Nine quantum particles joined as the complete multipartite graph K(2, 3, 4): bounds from springs

Nine distinguishable particles of mass 1, except that numbers 3, 4 and 5 have mass 4, move in the one-dimensional continuum at zero total momentum. They are bonded along 13, 14, 15, 16, 17, 18, 19, 23, 24, 25, 26, 27, 28, 29, 36, 37, 38, 39, 46, 47, 48, 49, 56, 57, 58, 59, and H = Σpᵢ²/2mᵢ + Σ_bonds v(r), with ħ = 1. Bound the ground-state energy E for v = ln r and v = r.

Bounds are rounded outwards (lower ones down, upper ones up), and the constants in their formulas in the safe direction. Percentages come from the printed numbers.

If the kinetic energy is at least Σap², with each p conjugate to its bond, then E is at least the sum of the lowest levels e(a) of ap² + v. The naive split divides each particle's 1/2m equally among its bonds. Any springs kr²/2 on the bonds give a split that wastes nothing: if their ground state has ⟨r²⟩ = (1/2)D on a bond, then a = kD²/2 and p = Σₗ⟨rₗ·r⟩pₗ/⟨r²⟩ (optimized Hall–Post). In the tables D, a and e are rounded down in turn, and sums count each bond of a row. For k = 1 the normal modes' z = ω² solve (2z − 3)²(2z − 9)(z − 5)³(z − 7)(z − 9) = 0, and are 1.50, 1.50, 4.50, 5, 5, 5, 7, 9, so Σω = ΣD ≈ 16.92.
bonds | naive a | D | a
13, 14, 15, 23, 24, 25 | 1/14 + 1/48 = 31/336 | 0.55402 | 0.15346
16, 17, 18, 19, 26, 27, 28, 29 | 1/14 + 1/10 = 6/35 | 0.77439 | 0.29983
36, 37, 38, 39, 46, 47, 48, 49, 56, 57, 58, 59 | 1/48 + 1/10 = 29/240 | 0.61712 | 0.19041

For v = ln r, scaling gives e(a) ≥ −0.529838 + (ln a)/2. The best springs obey k ∝ 1/D, solved by iteration (0.09 s) and rounded.
bond | naive e | e at k = 1 | tuned k | D | a | e
13 (×6) | −1.722 | −1.4670 | 1 | 0.5942 | 0.1765 | −1.3971
16 (×8) | −1.412 | −1.1322 | 0.69 | 0.8656 | 0.2584 | −1.2065
36 (×12) | −1.587 | −1.3592 | 0.88 | 0.6727 | 0.1991 | −1.3369
Summing over bonds gives E ≥ −40.672 (naive), −34.1700 (k = 1) and −34.0774 (tuned k). Parabolas α + 11.3 kr²/2 that touch v lie above it, so envelope theory gives Σα + (1/2)Σω ≤ −42.271 + 7.724 × √11.3, and E ≤ −16.306. A Gaussian with variances sD has ⟨H⟩ ≤ 1.9310/s + 13 ln s − 21.031, so E ≤ −32.820 at s = 0.149. Write it as exp(−ρ²/4s). Any function of this hyperradius ρ sees at most −0.96550∇² + 26 ln ρ − 46.371 in 8 dimensions, the operator that reproduces those terms, so E ≤ −33.078.
Thus −34.0774 ≤ E ≤ −33.078. Relative to ⟨T⟩ = 13, the three splits fall short by 58%, 8.4% and 7.7%, and the envelope misses by 129%. Tuning the springs closes 8% of the gap left at k = 1.

For v = r, scaling gives e(a) ≥ 1.01879 a^(1/3). The best springs obey k ∝ 1/√D, solved by iteration (0.07 s) and rounded.
bond | naive e | e at k = 1 | tuned k | D | a | e
13 (×6) | 0.460 | 0.54544 | 1 | 0.57337 | 0.16437 | 0.55807
16 (×8) | 0.565 | 0.68188 | 0.84 | 0.81734 | 0.28057 | 0.66695
36 (×12) | 0.503 | 0.58611 | 0.94 | 0.64328 | 0.19449 | 0.59026
Summing over bonds gives E ≥ 13.316 (naive), 15.76100 (k = 1) and 15.76714 (tuned k). Parabolas α + 2.3 kr²/2 that touch v lie above it, so envelope theory gives Σα + (1/2)Σω ≤ 6.150 + 8.095 × √2.3, and E ≤ 18.427. A Gaussian with variances sD has ⟨H⟩ ≤ 2.0237/s + 17.076 √s, so E ≤ 15.852 at s = 0.383. Functions of its hyperradius see at most −1.0119∇² + 6.2285 ρ in 8 dimensions, so E ≤ 15.832.
Thus 15.76714 ≤ E ≤ 15.832. Relative to the best upper bound, the three splits fall short by 16%, 0.45% and 0.41%, and the envelope misses by 16%. Tuning the springs closes 9% of the gap left at k = 1.